A quantum dot of 23 unit cubes in four layers

Layer 1:
· · · · ·
· A · · ·
· B C · ·
· D · · ·

Layer 2:
· · · · ·
· E F G ·
· H I J K
L M N · ·

Layer 3:
· · · · ·
· O P Q ·
· · R S T
· · · · ·

Layer 4:
· · U · ·
· V W · ·
· · · · ·
· · · · ·

Layers are stacked along z, with x to the right and y up the page. Bound the lowest eigenvalue λ of the continuum −∇² in the union of A to W, with ψ = 0 on its surface. Then bound the probabilities of some well-occupied cubes.

Bounds, including those on probabilities, are rounded outwards (lower ones down, upper ones up). Gaps and the probabilities' ranges come from the printed bounds.

Enlarging the dot lowers λ, so the enclosing 5×4×4 box gives λ ≥ π²(1/25 + 1/16 + 1/16) ≥ 1.628. The ball of the same volume 23, with a radius just under 1.7642, lies lower too (Faber–Krahn), so λ ≥ π²/1.7642² ≥ 3.171. Along a wall-to-wall chord of length ℓ, the kinetic energy is at least π²/ℓ² per unit probability. Summed over the axis-parallel chords through a point, 1/ℓ² is 1/16 + 1/9 + 1/9 = 41/144 in E and I; 1/9 + 1/9 + 1/9 = 1/3 in F; 1/16 + 1/9 + 1/4 = 61/144 in H; 1/9 + 1/9 + 1/4 = 17/36 in M, P and R; 1/16 + 1/4 + 1/4 = 9/16 in J; 1/9 + 1/4 + 1/4 = 11/18 in B, G, Q, S and W; and no less in A, C, D, K, L, N, O, T, U and V. So λ ≥ 41π²/144 ≥ 2.810.

A plane section, which costs at least its own lowest level (certified separately), can replace two of the chords. Each cube then pays for its section and for the chord normal to it.

normal | sections and their lower bounds | a cheapest cube | λ ≥
x | ABDEHMOV 3.47; CFINPRUW 4.15; GJQS 4.93; KT 12.33; L 19.73 | H: 3.47 + π²/16 | 4.08
y | AEFGOPQVW 2.67; BCHIJKRST 3.16; DLMN 8.10; U 19.73 | A: 2.67 + π²/9 | 3.76
z | EFGHIJKLMN 2.65; OPQRST 4.49; ABCD 8.10; UVW 9.58 | E: 2.65 + π²/16 | 3.26

The inscribed 2×2×2 box FGIJPQRS gives λ ≤ 3π²/4 ≤ 7.403. A better trial state mixes the normalized ground states of four boxes, each extended by zero: u₁ on FGIJPQRS (2×2×2, level 7.403), u₂ on EFHIMN (2×3×1, level 13.44), u₃ on EFOPVW (2×1×3, level 13.44) and u₄ on IJKRST (3×1×2, level 13.44). Where they overlap, (∫uᵢuⱼ, ∫∇uᵢ·∇uⱼ) is (0.154, 0.170) for u₁u₂ and u₁u₃; (0.486, 2.94) for u₁u₄; (0.128, 0.598) for u₂u₃; (0.0801, 0.00615) for u₂u₄. These are rounded to the safe side, and ψ = 10u₁ + 2u₂ + 2u₃ + u₄ has ∫ψ² ≥ 132.3844 and ∫|∇ψ|² ≤ 938.4686, so λ ≤ 7.089.

Hersch's method gives each shared face its own number p, and adds p∫ψ² over that face to the energy on one side and −p∫ψ² on the other, which changes nothing in total. Each cube then separates into intervals with these Robin coefficients at their ends (∞ at walls), and λ is at least the lowest cube's level. The table gives each interval's two coefficients and its ground state, with rounded constants and coordinates measured within the cube, and adds up the exact levels, each rounded down.

cube | x ends: ground state | y | z | level ≥
A | (∞, ∞): sin(πx) | (−1.5, ∞): sinh(1.29(1−y)) | (∞, −1.7): sinh(1.55z) | 9.86 − 1.66 − 2.42 = 5.78
B | (∞, 0.5): sin(1.84x) | (1.8, 1.5): cos(1.60y − 0.84) | (∞, −1.1): sinh(0.553z) | 3.37 + 2.55 − 0.31 = 5.61
C | (−0.5, ∞): sin(1.17(1−x)) | (∞, ∞): sin(πy) | (∞, −2.4): sinh(2.36z) | 1.35 + 9.86 − 5.56 = 5.65
D | (∞, ∞): sin(πx) | (∞, −1.8): sinh(1.68y) | (∞, −1.4): sinh(1.14z) | 9.86 − 2.82 − 1.31 = 5.73
E | (∞, −0.6): sin(1.05x) | (−0.1, ∞): sin(1.50(1−y)) | (1.7, 1.1): cos(1.49z − 0.85) | 1.10 + 2.26 + 2.21 = 5.57
F | (0.6, 0.3): cos(0.905x − 0.59) | (−0.4, ∞): sin(1.26(1−y)) | (∞, 0.4): sin(1.79z) | 0.81 + 1.59 + 3.20 = 5.60
G | (−0.3, ∞): sin(1.35(1−x)) | (−0.4, ∞): sin(1.26(1−y)) | (∞, −0.1): sin(1.50z) | 1.82 + 1.59 + 2.26 = 5.67
H | (∞, −0.8): sin(0.759x) | (1, 0.1): cos(0.929y − 0.82) | (1.1, ∞): sin(2.06(1−z)) | 0.57 + 0.86 + 4.24 = 5.67
I | (0.8, 0.8): cos(1.19x − 0.59) | (2.7, 0.4): sin(1.38y + 0.47) | (2.4, 0.8): sin(1.50z + 0.56) | 1.40 + 1.90 + 2.25 = 5.55
J | (−0.8, 2.6): sinh(0.419(1−x) + 0.16) | (∞, 0.4): sin(1.79y) | (∞, 0.1): sin(1.63z) | −0.18 + 3.20 + 2.66 = 5.68
K | (−2.6, ∞): sinh(2.57(1−x)) | (∞, ∞): sin(πy) | (∞, 0): sin(πz/2) | −6.61 + 9.86 + 2.46 = 5.71
L | (∞, −3.7): sinh(3.70x) | (∞, ∞): sin(πy) | (∞, ∞): sin(πz) | −13.66 + 9.86 + 9.86 = 6.06
M | (3.7, −0.3): sin(1.02x + 0.27) | (∞, −1): y | (1.4, ∞): sin(2.15(1−z)) | 1.03 + 4.61 = 5.64
N | (0.3, ∞): sin(1.74(1−x)) | (∞, −2.7): sinh(2.67y) | (∞, ∞): sin(πz) | 3.03 − 7.16 + 9.86 = 5.73
O | (∞, −1.8): sinh(1.68x) | (∞, ∞): sin(πy) | (−1.1, 1.1): exp(−1.1z) | −2.82 + 9.86 − 1.21 = 5.83
P | (1.8, 0.6): cos(1.35x − 0.93) | (0.4, ∞): sin(1.79(1−y)) | (−0.4, 2.5): sin(0.797(1−z) + 0.31) | 1.81 + 3.20 + 0.63 = 5.64
Q | (−0.6, ∞): sin(1.05(1−x)) | (−0.3, ∞): sin(1.35(1−y)) | (0.1, ∞): sin(1.63(1−z)) | 1.10 + 1.82 + 2.66 = 5.58
R | (∞, 0.6): sin(1.88x) | (∞, −0.4): sin(1.26y) | (−0.8, ∞): sin(0.759(1−z)) | 3.53 + 1.59 + 0.57 = 5.69
S | (−0.6, 2.6): sin(0.512(1−x) + 0.19) | (∞, 0.3): sin(1.74y) | (−0.1, ∞): sin(1.50(1−z)) | 0.26 + 3.03 + 2.26 = 5.55
T | (−2.6, ∞): sinh(2.57(1−x)) | (∞, ∞): sin(πy) | (0, ∞): cos(πz/2) | −6.61 + 9.86 + 2.46 = 5.71
U | (∞, ∞): sin(πx) | (−3.7, ∞): sinh(3.70(1−y)) | (∞, ∞): sin(πz) | 9.86 − 13.66 + 9.86 = 6.06
V | (∞, −2): sinh(1.92x) | (∞, ∞): sin(πy) | (−1.1, ∞): sinh(0.553(1−z)) | −3.67 + 9.86 − 0.31 = 5.88
W | (2, ∞): sin(2.29(1−x)) | (∞, 3.7): sin(2.54y) | (−2.5, ∞): sinh(2.46(1−z)) | 5.23 + 6.45 − 6.08 = 5.60

Hence λ ≥ 5.55, set by I and S, which beats the planes' 4.08. Subdividing tightens this. Each row below uses the optimal p on its grid for the lower bound, and Rayleigh–Ritz with piecewise triquadratic functions for the upper one. Graded parts grow as 1:3:5 from both ends.

parts per side | numbers p | functions | lower | upper | gap/upper | time
1 | 35 | 73 | 5.63 | 6.53 | 14% | 10 ms
2 equal | 416 | 979 | 5.92 | 6.41 | 7.6% | 60 ms
4 equal | 3872 | 9703 | 6.13 | 6.37 | 3.8% | 0.8 s
4 graded | 3872 | 9703 | 6.19 | 6.35 | 2.5% | 0.9 s
6 graded | 13680 | 35003 | 6.260 | 6.340 | 1.3% | 15 s

Add a potential ±v where the ground state has probability P. As a trial state it gives λ(±v) ≤ λ ± vP, so with λ ≤ 6.340, Hersch's lower bounds on λ(+v) and λ(−v) confine P.

place | v | λ(+v) ≥ | λ(−v) ≥ | proved range of P | best trial state
I | 2 | 6.551 | 5.698 | 10.5% to 32.1% | 20.0%
F | 5 | 6.724 | 5.193 | 7.6% to 23.0% | 14.4%
P | 5 | 6.608 | 5.227 | 5.3% to 22.3% | 12.2%